A stack of four layers of electrons and holes

Fermions with the Coulomb interaction fill parallel planes, each with density 1/(πr_s²) and a neutralizing background in that plane, with no tunnelling. In Hartree units, we bound the ground-state energy per particle, ε, for d = 0.3, 1 and 3.

Layer | Height z | Charge | r_s | Flavours | Principal masses
1 | 0 | −1 | 0.6 | 2 | 1, 5
2 | d | 1 | 1.5 | 6 | 1, 5
3 | 2d | −1 | 0.6 | 4 | 1, 4
4 | 3d | 1 | 0.6 | 2 | 1, 9

Bounds on ε are rounded outwards (lower ones down, upper ones up). Gaps and the trial's gain come from the printed numbers.

A layer with ν flavours has kinetic energy at least t = 1/(ν m r_s²), and its Fermi sea has the exchange energy −8/(3π√ν r_s), with m the masses' geometric mean and exchange reduced by the ellipse. From above, each layer is independently a sea, a polarized sea or a crystal (a polarized determinant of Gaussians on a triangular lattice). Let x be its share of the particles.

Layer | Share x | t | Exchange | Best state | Kinetic | Potential
1 | 25/79 | 0.6211 | −0.961 | sea | 0.6211 | −0.9613
2 | 4/79 | 0.0331 | −0.222 | polarized | 0.1988 | −0.5438
3 | 25/79 | 0.3472 | −0.687 | sea | 0.3472 | −0.6867
4 | 25/79 | 0.4630 | −0.930 | sea | 0.4630 | −0.9297
So Σxt = 0.4546 and ε ≤ −0.380.

From below (Onsager, Lieb–Narnhofer), smear each charge of layer i, and its background, over a ball of radius Rᵢ, and let zᵢⱼ be the layers' distances. By Newton's theorem that can only lower repulsion, and leaves attraction alone if Rᵢ + Rⱼ ≤ zᵢⱼ. The smeared energy is positive, once the self-energies 3x/(5R) are added. A sheet's potential is −2πn|z|, so unsmearing the backgrounds costs xᵢ⟨|zᵢⱼ + h − h′| − zᵢⱼ⟩/r_s,j² for each ordered pair of layers, h and h′ being heights in their balls. Within a layer that's 18xR/(35r_s²). For hollow shells 3/5 and 18/35 become 1/2 and 2/3.

d = 0.3 | 1 | 2 | 3 | 4
R | 0.211 | 0.089 | 0.15 | 0.15
R/r_s | 0.35 | 0.059 | 0.25 | 0.25
self-energy | 0.8999 | 0.3413 | 1.2658 | 1.2658
own background | 0.0954 | 0.0010 | 0.0678 | 0.0678
Opposite charges about touch for 1–2 (0.211 + 0.089 ≤ 0.3) and 3–4 (0.15 + 0.15 ≤ 0.3). No two layers' balls overlap. So ε ≥ 0.4546 − 3.7728 − 0.2320, which certifies −3.551.

d = 1 | 1 | 2 | 3 | 4
R | 0.56 | 0.44 | 0.5 | 0.5
R/r_s | 0.93 | 0.29 | 0.83 | 0.83
self-energy | 0.3391 | 0.0690 | 0.3797 | 0.3797
own background | 0.2532 | 0.0051 | 0.2260 | 0.2260
Opposite charges about touch for 1–2 (0.56 + 0.44 ≤ 1) and 3–4 (0.5 + 0.5 ≤ 1). No two layers' balls overlap. So ε ≥ 0.4546 − 1.1675 − 0.7103, which certifies −1.424.

d = 3 | 1 | 2 | 3 | 4
R | 0.65 | 1.62 | 0.65 | 0.65
R/r_s | 1.1 | 1.1 | 1.1 | 1.1
self-energy | 0.2921 | 0.0188 | 0.2921 | 0.2921
own background | 0.2939 | 0.0187 | 0.2939 | 0.2939
No two layers' balls overlap. So ε ≥ 0.4546 − 0.8951 − 0.9004, which certifies −1.341.

ε ≥ | d = 0.3 | d = 1 | d = 3
equal shells | −3.145 (R = 0.15) | −1.432 (R = 0.5) | −1.429 (R = 0.53)
unequal shells | −2.991 | −1.432 | −1.412
unequal balls | −3.551 | −1.424 | −1.341
best gap/0.835, the trial's gain over Σxt | 313% | 125% | 115%